Casimir bounds for V₈ as a polyhedron of 6 triangles and 2 pentagons

All 8 sites are V⁴⁺ (s = 1/2). H = Σ J Sᵢ·Sⱼ over 14 bonds (model values, cm⁻¹):
J = 200 on 1–2, 1–7, 2–3, 3–4, 4–5, 4–8, 5–6, 5–8, 6–7, 6–8
J = 120 on 1–6, 2–4
J = 100 on 3–8, 7–8
Bound E₀, the lowest of its 256 energies, by splitting H into solvable pieces.

Bounds are rounded outwards (lower ones down, upper ones up). Gaps, the slack and its shares come from the printed numbers.

If H is a sum of pieces, E₀ is at least the sum of their lowest eigenvalues. S(A) sums the spins on the sites A, so S(A)² = Σ s(s+1) + 2Σ Sᵢ·Sⱼ. Two such spins of sizes a and b, coupled to c (written a ⊗ b → c), have S(A)·S(B) = [c(c+1) − a(a+1) − b(b+1)]/2. Images are under (1 2)(3 7)(4 6).

Minimizing each bond, E₀ ≥ −10×200×(1/2)×(1/2 + 1) − 2×120×(1/2)×(1/2 + 1) − 2×100×(1/2)×(1/2 + 1) = −1830. That would need S₈·S(3…7) = −5×0.75 = −3.75, below its minimum −1.75.

A star is a site with some of its neighbours. A linear program shares the couplings among stars:
  100 S₈·S(3…7) ≥ −100×(1/2)×(5/2 + 1) = −175
  100 S₄·S(2,3,5,8) ≥ −100×(1/2)×(2 + 1) = −150; likewise S₆·S(1,5,7,8)
  20 S₁·S(2,6,7) ≥ −20×(1/2)×(3/2 + 1) = −25; likewise S₂·S(1,3,4)
  100 S₅·S(4,6,8) ≥ −100×(1/2)×(3/2 + 1) = −125
  80 S₁·S(2,7) ≥ −80×(1/2)×(1 + 1) = −80; likewise S₂·S(1,3)
  100 S₃·S(2,4) ≥ −100×(1/2)×(1 + 1) = −100; likewise S₇·S(1,6)
Pairs in several pieces get their full J: 2×80 + 2×20 = 200 on 1–2; 100 + 20 = 120 on 1–6; 100 + 80 + 20 = 200 on 1–7; 2×100 = 200 on 3–4, 4–5, 4–8, 5–8 (and pairs equivalent by symmetry). So E₀ ≥ −175 − 2×150 − 2×25 − 125 − 2×80 − 2×100 = −1010. No weights do better: ⟨Sᵢ·Sⱼ⟩ = −0.25 on 1–2, 1–6, 2–4, 3–4, 3–8, 5–8, 6–7, 7–8; −0.75 on 1–7, 2–3; −0.5 on 4–5, 4–8, 5–6, 6–8 obeys all such inequalities at this energy. But it makes S(1,6,7)² = 2.25 + 2×(−2×0.25 − 0.75) = −0.25, below its minimum 0.75.

Adding triangles:
  20 S₁·S(2,6,7) ≥ −20×(1/2)×(3/2 + 1) = −25; likewise S₂·S(1,3,4)
  80 S₁·S(2,7) ≥ −80×(1/2)×(1 + 1) = −80; likewise S₂·S(1,3)
  50 S(1,6,7)² ≥ 50×(1/2)×(3/2) = 37.5; likewise S(2,3,4)²
  50 S(3,4,8)² ≥ 50×(1/2)×(3/2) = 37.5; likewise S(6,7,8)²
  50 S(4,5,8)² ≥ 50×(1/2)×(3/2) = 37.5; likewise S(5,6,8)²
  100 S₅·S(4,6) ≥ −100×(1/2)×(1 + 1) = −100
Pairs in several pieces get their full J: 2×80 + 2×20 = 200 on 1–2; 100 + 20 = 120 on 1–6; 100 + 80 + 20 = 200 on 1–7; 2×100 = 200 on 3–4, 4–5, 4–8, 5–8 (and pairs equivalent by symmetry). Subtract the squares' s(s+1) terms, 900×0.75 = 675. So E₀ ≥ −2×25 − 2×80 + 2×37.5 + 2×37.5 + 2×37.5 − 100 − 675 = −760. Bicliques such as S(1,8)·S(6,7) gain nothing.

S(A)², S(B)² and S(A)·S(B) commute, so mixed pieces are solvable too, bonded or not:
  37.5 S(3,4,5,6,8)² ≥ 37.5×(1/2)×(3/2) = 28.125; likewise S(4…8)²
  −75 S₃·S(1,5,6) + 12.5 S(1,5,6)² is least at 1/2 ⊗ 3/2 → 2: −75×0.75 + 12.5×3.75 = −9.375 [2 images]
  50 S(1,2,3)² ≥ 50×(1/2)×(3/2) = 37.5; likewise S(1,2,7)²
  50 S(1,6,7)² ≥ 50×(1/2)×(3/2) = 37.5; likewise S(2,3,4)²
  12.5 S(3,4,8)² ≥ 12.5×(1/2)×(3/2) = 9.375; likewise S(6,7,8)²
  12.5 S(4,5,8)² ≥ 12.5×(1/2)×(3/2) = 9.375; likewise S(5,6,8)²
  −25 S₁·S₃ ≥ −25×(1/2)×(1/2) = −6.25; likewise S₂·S₇
  −25 S₁·S₅ ≥ −25×(1/2)×(1/2) = −6.25; likewise S₂·S₅
  −5 S₁·S₆ ≥ −5×(1/2)×(1/2) = −1.25; likewise S₂·S₄
  −150 S₄·S₆ ≥ −150×(1/2)×(1/2) = −37.5
Pairs in several pieces get their full J: 2×100 = 200 on 1–2, 1–7; 100 − 25 − 75 = 0 on 1–3; 25 − 25 = 0 on 1–5; 100 + 25 − 5 = 120 on 1–6; 100 + 75 + 25 = 200 on 3–4; 75 − 75 = 0 on 3–5, 3–6; 75 + 25 = 100 on 3–8; 2×75 + 2×25 = 200 on 4–5, 4–8, 5–8; 2×75 − 150 = 0 on 4–6 (and pairs equivalent by symmetry). Subtract the squares' s(s+1) terms, 1200×0.75 = 900. So E₀ ≥ 2×28.125 − 2×9.375 + 2×37.5 + 2×37.5 + 2×9.375 + 2×9.375 − 2×6.25 − 2×6.25 − 2×1.25 − 37.5 − 900 = −740.

Any state's mean energy bounds E₀ from above. A collinear state with 2, 4, 6, 7 down frustrates 2–4, 3–8, 5–8, 6–7 and gives −8×50 − 30 − 25 + 25 + 30 + 2×50 = −300. In a coupled state Sᵢ acts as gᵢS(A) (projection theorem), with g = 1 at first. Joining A to B adds the energy K times the product S(A)·S(B), where K = Σ J gᵢgⱼ over the bonds between them:
  Align S(4,6) to 1: g = 1/2.
  Align S(5,8) to 1: g = 1/2, inner bonds 200×0.25 = 50.
  S₁ with S₇, 1/2 ⊗ 1/2 → 0: product (0 − 0.75 − 0.75)/2 = −0.75, K = 200, energy −150.
  S(4,6) with S(5,8), 1 ⊗ 1 → 0: product (0 − 2 − 2)/2 = −2, K = 4×200×(1/2)×(1/2) = 200, energy −400.
  S₂ with S₃, 1/2 ⊗ 1/2 → 0: product (0 − 0.75 − 0.75)/2 = −0.75, K = 200, energy −150.
So E₀ ≤ 50 − 2×150 − 400 = −650, with S = 0.

method | certified E₀ | relative gap to −680.64
14 bonds | ≥ −1830.00 | 169%
+ 68 stars | ≥ −1010.00 | 48%
+ 6 triangles | ≥ −760.00 | 12%
+ 5 bicliques | ≥ −760.00 | 12%
19 pieces as above | ≥ −740.00 | 8.7%
best mixed pieces found (<0.1 s) | ≥ −719.71 | 5.7%
SDP, ⟨O†O⟩ ≥ 0 for O linear in the spins (16 moments, <0.1 s) | ≥ −967.01 | 42%
SDP, O quadratic (127 moments, <0.1 s) | ≥ −682.48 | 0.27%
collinear | ≤ −300.00 | 56%
coupled | ≤ −650.00 | 4.5%
diagonalization (blocks ≤ 28, <0.1 s) | −680.65 to −680.64 | 0

Uncertified ⟨Sᵢ·Sⱼ⟩, averaged over images, in the ground state (coupled state in brackets): −0.269 (0.000) on 1–2, 0.015 (0.000) on 1–6, −0.663 (−0.750) on 1–7, −0.034 (0.000) on 3–4, −0.036 (0.000) on 3–8, −0.491 (−0.500) on 4–5, −0.490 (−0.500) on 4–8, 0.242 (0.250) on 5–8. The last split's slack, −680.64 + 740 = 59.36, divides among its pieces by how far their means in that state (from unrounded correlations) exceed their minima:
piece | mean | minimum | share with images
−75 S₃·S(1,5,6) + 12.5 S(1,5,6)² | −2.5 | −9.375 | 23%
−25 S₁·S₅ | 0.5 | −6.25 | 23%
50 S(1,6,7)² | 44.2 | 37.5 | 23%
12.5 S(3,4,8)² | 14.1 | 9.375 | 16%
−25 S₁·S₃ | −4.7 | −6.25 | 5%
−5 S₁·S₆ | −0.1 | −1.25 | 4%
−150 S₄·S₆ | −36.0 | −37.5 | 3%
50 S(1,2,3)² | 37.96 | 37.5 | 2%
37.5 S(3,4,5,6,8)² | 28.47 | 28.125 | 1%
12.5 S(4,5,8)² | 9.64 | 9.375 | 1%
Rounding makes the shares total 101%.

Diagonalization finds S = 0 for the ground state. It puts other total spins, led by 1, above −586.70, so at least 93.94 cm⁻¹ higher.